Orientation of HNSi in 500 kV/cm and 150 GW/cm²

Treat HNSi as a rigid linear rotor with B = 19.09 GHz. A static field of 500 kV/cm acts on its dipole of 0.41 D, and a nonresonant laser of 150 GW/cm², polarized along that field, acts on its polarizability anisotropy of 1.9 Å³ (B3LYP/def2-TZVPPD). The coupling is 0.5034 GHz per D·kV/cm and 0.3163 GHz per Å³·GW/cm². In units of B, rounded, with constants dropped and nuclear spin ignored,

H = J² − 5.41 cos θ − 4.72 cos²θ,

where θ is the angle between axis and field. The angular momentum J has projection M = 1 on the field. Bound the lowest energy E in this sector, and its ⟨cos θ⟩. All claims are about this model, not about experiment.

Bounds, including derived ones and the tabulated min U and max U, are rounded outwards (lower ones down, upper ones up). Slacks come from the printed numbers.

Put c = cos θ and write the state's θ dependence as (1 − c²)^(1/2)f(c). Then H takes f to −(1 − c²)f″ + 4cf′ + (2 − 5.41c − 4.72c²)f. Dropping the derivatives gives E ≥ −8.13, from c = 1. The field-free state f = 1 has ⟨c⟩ = 0 and ⟨c²⟩ = 0.2, so E ≤ 1.056.

For f = exp(∫W dc) the local energy is

U = 2 − 5.41c − 4.72c² + 4cW − (1 − c²)(W′ + W²),

and Barta's inequalities put E between its least and greatest values on [−1, 1]. The least is concave in W, so finding a good polynomial W is a convex problem.

W = 1.35 gives U ≈ 0.178 − 0.01c − 2.898c², with minima −2.71 at c = −1 and −2.73 at c = 1.

W = 1.41 + 0.49c gives U = −0.4781 − 1.1518c − 0.522c² + 1.3818c³ + 0.2401c⁴, with minima −0.990 at c = −1 and −1.028 at c = 0.62.

W = 1.5252 + 0.461c − 0.1728c² gives U ≈ −0.78724 − 0.36983c + 0.22582c² + 0.52876c³ − 0.34445c⁴ − 0.15932c⁵ + 0.02986c⁶, with minima −0.8756 at c = −1, −0.8766 at c = 0.45 and −0.8764 at c = 1.

In the table, Ritz's upper bound uses a polynomial f of one degree more than W. Degree 25 gives E ≤ −0.84858371, which is 1.90 below the field-free state's energy. Slack is the distance from min U up to that bound, relative to 1.90. The moments are those of the dual optimum, an uncertified distribution on the lowest points of U.

degree of W | min U | slack | max U | Ritz | ⟨c⟩ | ⟨c²⟩ | time
0 | −2.8 | 103% | 0.2 | −0.30 | 0.000 | 1.000 | 30 ms
1 | −1.03 | 9.5% | −0.18 | −0.769 | 0.480 | 0.439 | 40 ms
2 | −0.877 | 1.5% | −0.62 | −0.8417 | 0.520 | 0.388 | 60 ms
3 | −0.8502 | 0.085% | −0.832 | −0.84823 | 0.525 | 0.379 | 90 ms
5 | −0.848671 | 0.0046% | −0.771 | −0.84858339 | 0.523 | 0.379 | 100 ms
7 | −0.8485863 | 0.00014% | −0.84801 | −0.84858371 | 0.523 | 0.379 | 300 ms

The state of degree 25 has ⟨c⟩ = 0.523 and ⟨c²⟩ = 0.378. Altogether −0.8485863 ≤ E ≤ −0.84858371, or about −16.20 GHz for HNSi. Ritz's bound is at least as close as Barta's in every row. The constant W = 5.41/4 would make U flat, and the bound exact, if the cos²θ coupling were W² ≈ 1.83 in place of 4.72.

E is concave in the coupling x = 5.41 of cos θ, with slope −⟨cos θ⟩. Lower bounds on either side (each from its own W), with the Ritz bound at x (rounded up), therefore enclose the slope. W of degree 0 gives E ≥ −3 at x = −4.59 and E ≥ −7.3 at 15.41, so (−3 + 0.8)/10 ≤ ⟨cos θ⟩ ≤ (−0.8 + 7.3)/10, or −0.22 ≤ ⟨cos θ⟩ ≤ 0.65. W of degree 1 gives E ≥ 0.27 at x = 2.41 and E ≥ −2.57 at 8.41, so (0.27 + 0.84)/3 ≤ ⟨cos θ⟩ ≤ (−0.84 + 2.57)/3, or 0.37 ≤ ⟨cos θ⟩ ≤ 0.58. W of degree 7 gives E ≥ −0.8433548 at x = 5.4 and E ≥ −0.8538215 at 5.42, so (−0.8433548 + 0.8485837)/0.01 ≤ ⟨cos θ⟩ ≤ (−0.8485837 + 0.8538215)/0.01, or 0.52289 ≤ ⟨cos θ⟩ ≤ 0.52378. The mean dipole of HNSi along the field is between 0.21438 and 0.21475 D.

Gaps and ratios use the printed bounds unless stated. Intermediate decimals and uncertified values are each rounded from full precision. The final lower bound is the table's at degree 7.